The dipole polarizability of a Coulomb tail with a modified core, in two dimensions

One particle moves in the 2D continuum with H = −½∇² + V and V = −3/(8r) − (9/8)/(r + 4). The positive function ψ = (1 + r/4) exp(−r) solves Hψ = Eψ with E = −1/2, and so is the ground state. For W = r cos φ, bound α = 2⟨Wψ|(H − E)⁻¹|Wψ⟩/⟨ψ|ψ⟩ from both sides, using only averages in ψ. Bounds are rounded outwards. Widths are taken from the printed bounds; other table entries, intermediate steps and diagnostics use unrounded values.

As an exception, percentages come from the printed numbers.

The density ψ² has ⟨r⟩ = 62/51, ⟨r²⟩ = 37/17, ⟨r³⟩ = 87/17 and ⟨r⁴⟩ = 505/34. With u = rψ′/ψ, ⟨u²⟩ = 26/17, ⟨u²r⟩ = 63/17 and ⟨u²r²⟩ = 375/34, and by parts ⟨2urᵏ⟩ = −(k + 2)⟨rᵏ⟩. The angular factor Y = cos φ has mean square 1/2, and −r²∇²Y = Y.

For a trial response Fψ, the energy above E is ½⟨|∇F|²⟩, so Hylleraas's principle reads α ≥ ⟨4FW − |∇F|²⟩. With F = f(r)Y this is (1/2)⟨4fr − f′² − f²/r²⟩. The best multiple of r gives Kirkwood's α ≥ (1/2)×(74/17)²/2 = 1369/289 ≈ 4.737. Adding r² gives the matrix [2, 62/17; 62/17, 185/17] and source v = (74/17, 174/17), so f = 1451r/1223 + 664r²/1223 and α ≥ (1/2)×(222910/20791) = 111455/20791 ≈ 5.3607.

From above, take any flow J that carries the induced charge, −∇·(ψ²J) = 2ψ²W. Then ⟨4FW − |∇F|²⟩ = ⟨|J|² − |J − ∇F|²⟩, so α ≤ ⟨|J|²⟩ (Thomson's principle), with no need for a gap. For J = aY r̂ + br∇Y, any a(r) fixes b = 2r² + ra′ + (1 + 2u)a, and α ≤ (1/2)⟨a² + b²⟩. A purely angular flow gives α ≤ 2⟨r⁴⟩ = 505/17 ≈ 29.71. For a = c, the bound is (1/2)[1010/17 − 2×(222/17)c + Bc²], with B = 4×(26/17) − 2 = 70/17. At c = 111/35 it is α ≤ 5354/595 ≈ 8.999. Two terms have B = [70/17, 128/17; 128/17, 343/17] and the source 3v, so a = 1555/1271 + 1354r/1271 and α ≤ 115856/21607 ≈ 5.3620.

With n terms on each side (powers 1, 2, 3, 4, … in f, and one lower in a):
n | ms | α ≥ | α ≤ | width/α
1 | 2 | 4.73 | 9.00 | 80%
2 | 3 | 5.3607 | 5.3620 | 0.024%
3 | 6 | 5.36089 | 5.36101 | 0.0022%
4 | 10 | 5.360901 | 5.360916 | 0.00028%
6 | 21 | 5.36090290 | 5.36090321 | 5.8×10⁻⁶%

Before rounding, the width is exactly ⟨|J − ∇F|²⟩. The flow accounts for 85% of it at n = 1 and 84% at n = 2. Kirkwood's value, 1369/289, is 12% too low. Read backwards with the last row, Unsöld's α ≤ 2⟨W²⟩/Δ limits the gap Δ from E to this channel's spectrum to at most 0.4060. The continuum is 1/2 above E, so the channel holds a bound state.